Orientation of ¹⁹⁷Au⁷⁹Br in 5 kV/cm

Treat ¹⁹⁷Au⁷⁹Br as a rigid linear rotor with B = 1.613 GHz. A static field of 5 kV/cm acts on its dipole of 3.34 D (B3LYP/def2-TZVPPD). The coupling is 0.5034 GHz per D·kV/cm. In units of B, rounded, with constants dropped and nuclear spin ignored,

H = J² − 5.21 cos θ,

where θ is the angle between axis and field. The angular momentum J has projection M = 3 on the field. Bound the lowest energy E in this sector, and its ⟨cos θ⟩. All claims are about this model, not about experiment.

Bounds, including derived ones and the tabulated min U and max U, are rounded outwards (lower ones down, upper ones up). Slacks come from the printed numbers.

Put c = cos θ and write the state's θ dependence as (1 − c²)^(3/2)f(c). Then H takes f to −(1 − c²)f″ + 8cf′ + (12 − 5.21c)f. Dropping the derivatives gives E ≥ 6.79, from c = 1. The field-free state f = 1 has ⟨c⟩ = 0 and ⟨c²⟩ = 1/9, so E ≤ 12.0000.

For f = exp(∫W dc) the local energy is

U = 12 − 5.21c + 8cW − (1 − c²)(W′ + W²),

and Barta's inequalities put E between its least and greatest values on [−1, 1]. The least is concave in W, so finding a good polynomial W is a convex problem.

W = 0.64 gives U = 11.5904 − 0.09c + 0.4096c², with minimum 11.5855 at c = 0.11.

W = 0.64442 − 0.04c gives U ≈ 11.624723 − 0.003086c + 0.053677c² − 0.051554c³ + 0.0016c⁴, with minima 11.62468 at c = 0.03 and 11.62536 at c = 1.

W = 0.645325 − 0.0454c + 0.0054c² gives U ≈ 11.6289556 + 0.0003955c − 0.0011863c² − 0.0041052c³ + 0.0090015c⁴ − 0.0004903c⁵ + 2.92×10⁻⁵ c⁶, with minima 11.628876 at c = −0.21 and 11.628880 at c = 0.45.

In the table, Ritz's upper bound uses a polynomial f of one degree more than W. Degree 25 gives E ≤ 11.62902489, which is 0.371 below the field-free state's energy. Slack is the distance from min U up to that bound, relative to 0.371. The moments are those of the dual optimum, an uncertified distribution on the lowest points of U.

degree of W | min U | slack | max U | Ritz | ⟨c⟩ | ⟨c²⟩ | time
0 | 11.585 | 12% | 12.09 | 11.640 | 0.155 | 0.024 | 30 ms
1 | 11.6246 | 1.2% | 11.74 | 11.629122 | 0.142 | 0.115 | 50 ms
2 | 11.62887 | 0.042% | 11.641 | 11.62902530 | 0.140 | 0.124 | 70 ms
3 | 11.629007 | 0.0048% | 11.6316 | 11.62902490 | 0.140 | 0.125 | 100 ms
5 | 11.62902479 | 2.7×10⁻⁵% | 11.629080 | 11.62902489 | 0.140 | 0.125 | 200 ms

The state of degree 25 has ⟨c⟩ = 0.140 and ⟨c²⟩ = 0.125. Altogether 11.62902479 ≤ E ≤ 11.62902489, or about 18.76 GHz for ¹⁹⁷Au⁷⁹Br. Ritz's bound is at least as close as Barta's in every row. The constant W = 5.21/8 would make U flat, and the bound exact, if the cos²θ coupling were W² ≈ 0.424 in place of 0.

E is concave in the coupling x = 5.21 of cos θ, with slope −⟨cos θ⟩. Lower bounds on either side (each from its own W), with the Ritz bound at x (rounded up), therefore enclose the slope. W of degree 0 gives E ≥ 11.92 at x = 2.21 and E ≥ 11 at 8.21, so (11.92 − 11.63)/3 ≤ ⟨cos θ⟩ ≤ (11.63 − 11)/3, or 0.09 ≤ ⟨cos θ⟩ ≤ 0.21. W of degree 1 gives E ≥ 11.753 at x = 4.21 and E ≥ 11.469 at 6.21, so (11.753 − 11.63)/1 ≤ ⟨cos θ⟩ ≤ (11.63 − 11.469)/1, or 0.123 ≤ ⟨cos θ⟩ ≤ 0.161. W of degree 5 gives E ≥ 11.6304254 at x = 5.2 and E ≥ 11.6276216 at 5.22, so (11.6304254 − 11.6290249)/0.01 ≤ ⟨cos θ⟩ ≤ (11.6290249 − 11.6276216)/0.01, or 0.14005 ≤ ⟨cos θ⟩ ≤ 0.14033. The mean dipole of ¹⁹⁷Au⁷⁹Br along the field is between 0.46776 and 0.46871 D.

Gaps and ratios use the printed bounds unless stated. Intermediate decimals and uncertified values are each rounded from full precision. The final lower bound is the table's at degree 5.